Bazley's projection for a perturbed oscillator in three dimensions

(a) A particle in three dimensions has H = −∇² + V with V = V₀ + P, V₀ = 4r² and P = 2/(r² + 1) (ħ²/2m = 1). E₀ is its lowest energy. Bound E₀ from below using only matrix elements of 1/P.
(b) E₀ is its lowest energy with angular momentum ℓ = 1. The rest is as in (a).

Bounds are rounded outwards (lower ones down, upper ones up). Gaps and percentages come from the rounded numbers as printed.

(a) The ground state has no node, so work among radial states. Here ∇²ψ = ψ″ + 2ψ′/r, with weight r².

With V₀ alone the levels are eₙ = 2(4n + 3), so E₀ ≥ 6. As P > 0, Cauchy–Schwarz gives P ≥ Σ|φᵢ⟩(M⁻¹)ᵢⱼ⟨φⱼ| over the first few eigenfunctions, with Mᵢⱼ = (φᵢ, φⱼ/P). This leaves all other levels unmoved. Here 1/P = r²/2 + 1/2. In units of ‖φ₀‖², integrals are averages over e^(−2r²), with ⟨rⁿ⁺²⟩/⟨rⁿ⟩ = (n + 3)/4.

Start with φ₀ = e^(−r²):
  M₀₀ = ⟨1/2 + r²/2⟩ = 1/2 + 3/8 = 7/8
The lowest level moves to 6 + 8/7 = 50/7, which is under e₁ = 14 and so bounds E₀.

Add φ₁ = (1 − 4r²/3)e^(−r²), of energy 14 and squared norm 2/3:
  M₀₁ = ⟨1/2 − r²/6 − 2r⁴/3⟩ = 1/2 − 1/8 − 5/8 = −1/4
  M₁₁ = ⟨1/2 − 5r²/6 − 4r⁴/9 + 8r⁶/9⟩ = 1/2 − 5/8 − 5/12 + 35/24 = 11/12
On this span the operator is diag(e) + M⁻¹diag(‖φ‖²) = [[514/71, 16/71], [24/71, 1050/71]]. Its characteristic equation 71E² − 1564E + 7596 = 0 has no root below 7.229, which is under e₂ = 22 and so bounds E₀.

Add φ₂ = (1 − 8r²/3 + 16r⁴/15)e^(−r²), of energy 22 and squared norm 8/15:
  M₀₂ = ⟨1/2 − 5r²/6 − 4r⁴/5 + 8r⁶/15⟩ = 1/2 − 5/8 − 3/4 + 7/8 = 0
  M₁₂ = ⟨1/2 − 3r²/2 + 14r⁴/45 + 8r⁶/5 − 32r⁸/45⟩ = 1/2 − 9/8 + 7/24 + 21/8 − 21/8 = −1/3
  M₂₂ = ⟨1/2 − 13r²/6 + 88r⁴/45 + 16r⁶/9 − 512r⁸/225 + 128r¹⁰/225⟩ = 1/2 − 13/8 + 11/6 + 35/12 − 42/5 + 231/40 = 1
On this span the operator is diag(e) + M⁻¹diag(‖φ‖²) = [[1342/185, 48/185, 64/925], [72/185, 2758/185, 224/925], [24/185, 56/185, 20918/925]]. Its characteristic equation 925E³ − 41418E² + 563452E − 2259448 = 0 has no root below 7.2404, which is under e₃ = 30 and so bounds E₀.

Upper bound. Take ψ = (1 + r²)φ with φ = e^(−3r²/2), where the prefactor cancels the denominator of P. Averaging over the normalized φ², ⟨rⁿ⁺²⟩/⟨rⁿ⟩ = (n + 3)/6, so ⟨r²⟩ = 1/2, ⟨r⁴⟩ = 5/12 and ⟨r⁶⟩ = 35/72. Then
  norm = ⟨r⁴ + 2r² + 1⟩ = 5/12 + 1 + 1 = 29/12
  kinetic = ⟨9r⁶ + 6r⁴ + r²⟩ = 35/8 + 5/2 + 1/2 = 59/8
  potential = ⟨4r⁶ + 8r⁴ + 6r² + 2⟩ = 35/18 + 10/3 + 3 + 2 = 185/18
and E₀ ≤ (59/8 + 185/18)/(29/12) = 1271/174 < 7.3046.

So 7.2404 ≤ E₀ ≤ 7.3046, a gap of 5.2% of the shift that P causes (1.24). Numerically (uncertified) E₀ ≈ 7.24318. On the same scale the lower bounds 6.0000, 7.1428, 7.2290 and 7.2404 miss it by 100%, 8.1%, 1.1% and 0.22%, and the upper by 5.0%.

(b) Writing ψ = rYf(r), with Y a spherical harmonic, makes f a radial function in 5 dimensions, with ∇²f = f″ + 4f′/r and weight r⁴.

With V₀ alone the levels are eₙ = 2(4n + 5), so E₀ ≥ 10. Here 1/P = r²/2 + 1/2. In units of ‖φ₀‖², integrals are averages over e^(−2r²), with ⟨rⁿ⁺²⟩/⟨rⁿ⟩ = (n + 5)/4.

Start with φ₀ = e^(−r²):
  M₀₀ = ⟨1/2 + r²/2⟩ = 1/2 + 5/8 = 9/8
The lowest level moves to 10 + 8/9 = 98/9, which is under e₁ = 18 and so bounds E₀.

Add φ₁ = (1 − 4r²/5)e^(−r²), of energy 18 and squared norm 2/5:
  M₀₁ = ⟨1/2 + r²/10 − 2r⁴/5⟩ = 1/2 + 1/8 − 7/8 = −1/4
  M₁₁ = ⟨1/2 − 3r²/10 − 12r⁴/25 + 8r⁶/25⟩ = 1/2 − 3/8 − 21/20 + 63/40 = 13/20
On this span the operator is diag(e) + M⁻¹diag(‖φ‖²) = [[1174/107, 16/107], [40/107, 1998/107]]. Its characteristic equation 107E² − 3172E + 21916 = 0 has no root below 10.964, which is under e₂ = 26 and so bounds E₀.

Add φ₂ = (1 − 8r²/5 + 16r⁴/35)e^(−r²), of energy 26 and squared norm 8/35:
  M₀₂ = ⟨1/2 − 3r²/10 − 4r⁴/7 + 8r⁶/35⟩ = 1/2 − 3/8 − 5/4 + 9/8 = 0
  M₁₂ = ⟨1/2 − 7r²/10 − 58r⁴/175 + 24r⁶/35 − 32r⁸/175⟩ = 1/2 − 7/8 − 29/40 + 27/8 − 99/40 = −1/5
  M₂₂ = ⟨1/2 − 11r²/10 + 24r⁴/175 + 176r⁶/175 − 768r⁸/1225 + 128r¹⁰/1225⟩ = 1/2 − 11/8 + 3/10 + 99/20 − 297/35 + 1287/280 = 17/35
On this span the operator is diag(e) + M⁻¹diag(‖φ‖²) = [[17214/1567, 272/1567, 64/1567], [680/1567, 29430/1567, 288/1567], [280/1567, 504/1567, 41598/1567]]. Its characteristic equation 1567E³ − 88242E² + 1561300E − 8578008 = 0 has no root below 10.9752, which is under e₃ = 34 and so bounds E₀.

Upper bound. Take f = (1 + r²)φ with φ = e^(−4r²/3), where the prefactor cancels the denominator of P. Averaging over the normalized φ², ⟨rⁿ⁺²⟩/⟨rⁿ⟩ = 3(n + 5)/16, so ⟨r²⟩ = 15/16, ⟨r⁴⟩ = 315/256 and ⟨r⁶⟩ = 8505/4096. Then
  norm = ⟨r⁴ + 2r² + 1⟩ = 315/256 + 15/8 + 1 = 1051/256
  kinetic = ⟨64r⁶/9 + 32r⁴/9 + 4r²/9⟩ = 945/64 + 35/8 + 5/12 = 3755/192
  potential = ⟨4r⁶ + 8r⁴ + 6r² + 2⟩ = 8505/1024 + 315/32 + 45/8 + 2 = 26393/1024
and E₀ ≤ (3755/192 + 26393/1024)/(1051/256) < 11.0418.

So 10.9752 ≤ E₀ ≤ 11.0418, a gap of 6.8% of the shift that P causes (0.978). Numerically (uncertified) E₀ ≈ 10.97809. On the same scale the lower bounds 10.0000, 10.8888, 10.9640 and 10.9752 miss it by 100%, 9.1%, 1.4% and 0.30%, and the upper by 6.5%.